A lower bound from overlapping impurity models for an 11-site piece of the triangular lattice in the Hubbard model

The sites, with one orbital each, lie on a triangular grid:

     1
   2   3   4   5
 6   7   8
   9  10  11

The 19 nearest-neighbour bonds are 1–2–3–4–5, 6–7–8, 9–10–11, 1–3, 2–6, 2–7, 3–7, 3–8, 4–8, 6–9, 7–9, 7–10, 8–10 and 8–11. The Hamiltonian is H = −t Σ hᵢⱼ + U Σ nᵢ↑nᵢ↓, where hᵢⱼ = Σσ (c†ᵢσ cⱼσ + h.c.) hops along a bond. Here t = 1 and U = 2, so energies are in units of t.

We bound E₀, the lowest energy of this finite lattice model with 10 electrons, by writing H as small impurity models plus free electrons.

Bounds are rounded outwards (lower ones down, upper ones up). Gaps and their percentages come from the printed numbers.

The one-electron levels are −4.051, −1.879, −1.831, −0.761, 0.128, 0.347, 0.847, 1.518, 1.532, 2 and 2.150, so 10 free electrons close a shell below a gap of 0.219. The best determinant found, with Sᶻ = 1, gives −12.278 and a Lanczos vector of spin 0 over 213,444 determinants gives E₀ ≤ −12.821. The difference, 0.543, serves as the correlation energy.

Let P be the spin-summed density matrix of free electrons at a temperature τ. For τ = 0.7, the best of seven tried for single sites, the chemical potential is 0.01 and the occupations, each rounded from its full value, are 1.99, 1.87 (×2), 1.50, 0.92, 0.77, 0.47, 0.21, 0.20, 0.11 and 0.09. In P, site i is tied to just one other orbital, its bath fᵢ ∝ Σ Pᵢⱼcⱼ over j ≠ i. Since 2n↑n↓ = (n − 1)² + (n − 1), we take from H, for each site, the two-orbital piece (nᵢ − 1)² − vΣσ(c†ᵢσfᵢσ + h.c.) + a(nᵢ − 1) + b(Σσ f†ᵢσfᵢσ − 1), with fᵢ normalized. What remains has no interaction, and the lowest energies of all the parts add up to a lower bound, although the fᵢ overlap. A piece's lowest energy is taken over all electron numbers. Below, fᵢ is row i of 100P, rounded and without its smallest entries, for the first of the equivalent sites; v, a and b are tuned; and the slack is the piece's mean in the symmetry-averaged trial state less its bound.

sites | fᵢ ∝ | v | a | b | energy ≥ | slack
1, 11 | 44c₂ + 41c₃ − 8c₈ − 8c₉ − 7c₆ − 6c₇ − 5c₄ − 5c₁₀ − 4c₅ | 0.36 | −0.21 | −0.26 | −0.3770 | 0.117
2, 10 | 44c₁ + 39c₆ + 36c₃ + 31c₇ − 12c₁₀ − 9c₈ − 8c₄ − 5c₉ − 5c₁₁ − 3c₅ | 0.54 | −0.12 | −0.53 | −0.7194 | 0.093
3, 8 | 41c₁ + 38c₄ + 36c₂ + 35c₈ + 27c₇ − 12c₉ − 9c₁₀ − 8c₆ − 8c₁₁ | 0.58 | −0.13 | −0.6 | −0.8015 | 0.098
4 | 52c₅ + 38c₃ + 38c₈ − 8c₂ − 8c₁₀ − 5c₁ − 5c₆ − 5c₉ − 5c₁₁ − 3c₇ | 0.58 | −0.14 | −0.27 | −0.7661 | 0.069
5 | 52c₄ − 6c₇ − 4c₁ − 4c₁₁ − 3c₂ + 3c₆ + 3c₉ − 3c₁₀ | 0.32 | −0.35 | −0.21 | −0.3161 | 0.067
6, 9 | 42c₉ + 39c₂ + 37c₇ − 12c₈ − 8c₃ − 8c₁₁ − 7c₁ − 5c₄ − 5c₁₀ + 3c₅ | 0.42 | −0.08 | −0.36 | −0.4907 | 0.139
7 | 37c₆ + 37c₉ + 31c₂ + 31c₁₀ + 27c₃ + 27c₈ − 6c₁ − 6c₅ − 6c₁₁ − 3c₄ | 0.57 | 0.01 | −0.65 | −0.8269 | 0.109

The 11 pieces add up to at least −6.6863. H's one-body matrix less theirs has eigenvalues e = −1.327, 0.238, 0.311, 0.313, 0.314, 0.316, 0.559, 1.063, 1.169, 1.577 and 1.658, and the remainder is Σ e(n − 1) over those orbitals, plus (U/2)(10 − 11) = −1. With 10 electrons Σ e(n − 1) is at least −6.493, so E₀ ≥ −1 − 6.493 − 6.6863 = −14.1793. The 11 pieces' slacks add up to 1.139, which is 84% of the 1.3583 between this and the upper bound. The pieces take so much hopping that the gap at the Fermi level shrinks from 0.219 to almost nothing in the remainder.

With P unrounded, τ sets how far the baths reach. A piece can also be a bond with its baths (orthogonalized to it and each other), any one-body terms and tuned shares of U. Each bound is found and verified in about 0.2 s for sites and 1.3 s for bonds, and gaps are shares of the correlation energy.

τ | neighbours' share of Σ Pᵢⱼ², i ≠ j | E₀ ≥ from 11 sites | gap | E₀ ≥ from 19 bonds | gap
0.1 | 86% | −14.503 | 310% | −13.501 | 125%
0.2 | 88% | −14.280 | 269% | −13.550 | 134%
0.3 | 90% | −14.248 | 263% | −13.547 | 134%
0.5 | 93% | −14.205 | 255% | −13.514 | 128%
0.7 | 95% | −14.178 | 250% | −13.511 | 127%
1 | 97% | −14.195 | 253% | −13.543 | 133%
2 | 99.6% | −14.253 | 264% | −13.632 | 149%

Without baths, the bounds and gaps are −16.612 (698%) for sites, −15.811 (551%) for bonds, −14.865 (376%) for triples and −14.224 (258%) for connected sets of four. At best, −13.501 ≤ E₀ ≤ −12.821. At other U, the best of those temperatures give:

U | best determinant | E₀ ≤ | τ | E₀ ≥ from sites | gap | τ | E₀ ≥ from bonds | gap
0.5 | −15.6072 | −15.6507 | 0.1 | −15.9413 | 668% | 0.3 | −15.7464 | 220%
1 | −14.444 | −14.612 | 0.1 | −15.307 | 414% | 0.1 | −14.879 | 159%
4 | −8.723 | −10.200 | 1 | −12.616 | 164% | 1 | −11.517 | 89%
8 | −5.735 | −7.459 | 2 | −10.928 | 201% | 2 | −9.278 | 106%